Is there a complete gap above band 1 of a square lattice with plane group p4?

An atom in the infinite continuum has H = −∇² + V with

V = −(cos 2x + cos 2y) + [cos(2x − y) + cos(x + 2y)].

Lengths are in units of a/2π and energies of (2πħ/a)²/2m, for a square of side a. Reciprocal vectors G = (h, j) have integer entries, and |G|² = h² + j². Bound Δ = min E₂(k) − max E₁(k), over the whole Brillouin zone of the primitive cell.

Bounds are rounded outwards (lower ones down, upper ones up), and squared distances are rounded up. Percentages and bounds on Δ come from the printed numbers, unless marked “before rounding” or “by slope”.

Term by term, V ≥ v = −(1×2 + 1×2) = −4.

Symmetry and time reversal leave 1/4 of the zone, a triangle with corners Γ = (0, 0), M = (1/2, 1/2) and M′ = (1/2, −1/2), where |k|² ≤ 1/2. Plane waves up to a cutoff give upper bounds. On the rest H(k) ≥ d(G) = (|G| − |k|max)² − 4. If every d exceeds 0.1, subtracting Σ V|G⟩⟨G|V/(d − 0.1) over them (Schur) gives a lower matrix, whose levels below 0.1 are lower bounds at every k. Where a coarse search puts the edges, the two matrices give:

G² up to | waves | least d | E₁ at M | E₂ at X = (1/2, 0)
2 | 9 | (√4 − 0.707)² − 4 ≈ −2.3 | ≤ 0.048, no lower bound | ≤ 0.251, no lower bound
5 | 21 | (√8 − 0.707)² − 4 ≈ 0.5 | [−2.135, −0.271] | [−0.754, −0.040]
13 | 45 | (√16 − 0.707)² − 4 ≈ 6.8 | [−0.472, −0.445] | [−0.1113, −0.1052]
29 | 97 | (√32 − 0.707)² − 4 ≈ 20.5 | [−0.46045, −0.46032] | [−0.108472, −0.108460]
53 | 177 | (√58 − 0.707)² − 4 ≈ 43.7 | [−0.460417, −0.460416] | [−0.108469, −0.108468]

With 177 waves, the symmetry points and corners show that Δ ≤ −0.108 + 0.461 = 0.353:

k | levels for V = 0 | E₁ | E₂
Γ | 0, 1 (×4) | [−0.559, −0.558] | [−0.042, −0.041]
X = (1/2, 0) | 1/4 (×2) | [−0.501, −0.500] | [−0.109, −0.108]
M | 1/2 (×4) | [−0.461, −0.460] | [0.010, 0.011]

In between, use that H(k) − |k|² is affine in k. Cut the domain into six cells and freeze the lowest state of each centre. Its energy is at least E₁ and convex in k, so the corners prove E₁ ≤ −0.413:

corners | top Ritz value there
Γ, (1/4, 1/4), (1/2, 0) | −0.509, −0.490, −0.422
Γ, (1/2, 0), (1/4, −1/4) | −0.509, −0.422, −0.490
(1/4, −1/4), (1/2, −1/4), M′ | −0.464, −0.464, −0.413
(1/4, −1/4), (1/2, 0), (1/2, −1/4) | −0.469, −0.470, −0.465
(1/4, 1/4), (1/2, 1/4), (1/2, 0) | −0.469, −0.465, −0.470
(1/4, 1/4), M, (1/2, 1/4) | −0.464, −0.413, −0.464

For E₂, cut the domain afresh, and in each cell add to the lower matrix a large multiple of the projector on the centre's lowest state. That has rank one, so the least eigenvalue μ is still at most E₂. For any point c, μ − |k − c|² is concave in k, so its least value at the corners bounds the whole cell. With rounded entries this gives E₂ ≥ −0.144:

corners | μ there | c | squared distance to c | least difference
Γ, (1/4, 0), (1/4, −1/4) | −0.043, −0.065, −0.057 | (0.17, −0.11) | 0.041, 0.019, 0.026 | −0.084
Γ, (1/4, 1/4), (1/4, 0) | −0.043, −0.057, −0.065 | (0.17, 0.11) | 0.041, 0.026, 0.019 | −0.084
(1/4, −1/4), (1/2, 0), M′ | −0.060, −0.114, −0.028 | (0.5, −0.16) | 0.071, 0.026, 0.116 | −0.144
(1/4, 0), (1/4, 1/4), (1/2, 0) | −0.067, −0.050, −0.132 | (0.46, 0.04) | 0.046, 0.089, 0.004 | −0.139
(1/4, 0), (1/2, 0), (1/4, −1/4) | −0.067, −0.131, −0.051 | (0.46, −0.04) | 0.046, 0.004, 0.089 | −0.140
(1/4, 1/4), M, (1/2, 0) | −0.061, −0.028, −0.115 | (0.5, 0.16) | 0.071, 0.116, 0.026 | −0.144

Conversely, E₁ ≥ −0.46041689 at M′ and E₂ ≤ −0.10846872 at X = (1/2, 0), so Δ ≤ 0.35194817. The slack is the distance to that, as a share of its size. Now bisect the worst cell repeatedly, each half keeping its parent's bound if that is better. Here the corner values and distances aren't rounded. For comparison, the last column uses only that √(E + 4) has slope at most 1 in k, with at least as many cells.

cells | max E₁ ≤ | min E₂ ≥ | Δ ≥ | slack | time | Δ ≥, by slope
1 + 1 | −0.211 | −0.325 | −0.114 | 132% | 22 ms | −3.619
6 + 6 | −0.413 | −0.142 | 0.271 | 23% | 0.2 s | −1.558
24 + 24 | −0.4596 | −0.1095 | 0.3501 | 0.53% | 0.6 s | −0.559
100 + 100 | −0.46041675 | −0.10846875 | 0.35194800 | 4.8×10⁻⁵% | 2.6 s | −0.048

So 0.35194800 ≤ Δ ≤ 0.35194817, and the gap is complete. Before rounding, the cutoff's uncertainty in the two levels behind the upper bound makes up nearly all of this interval. Discarding the cells whose bounds rule them out puts the maximum within 0.002 of M′ and the minimum within 0.00035 of X = (1/2, 0), up to symmetry, so the gap is indirect.

The same proof at other depths gives:

V scaled by | max E₁ | min E₂ | Δ
0.25 | [0.439, 0.440] | [0.225, 0.227] | [−0.215, −0.212]
0.5 | [0.251, 0.252] | [0.158, 0.159] | [−0.094, −0.092]
0.75 | [−0.057, −0.056] | [0.045, 0.047] | [0.101, 0.104]
1 | [−0.46041689, −0.46041675] | [−0.10846875, −0.10846872] | [0.35194800, 0.35194817]

The gap opens between 0.5 and 0.75 times this depth.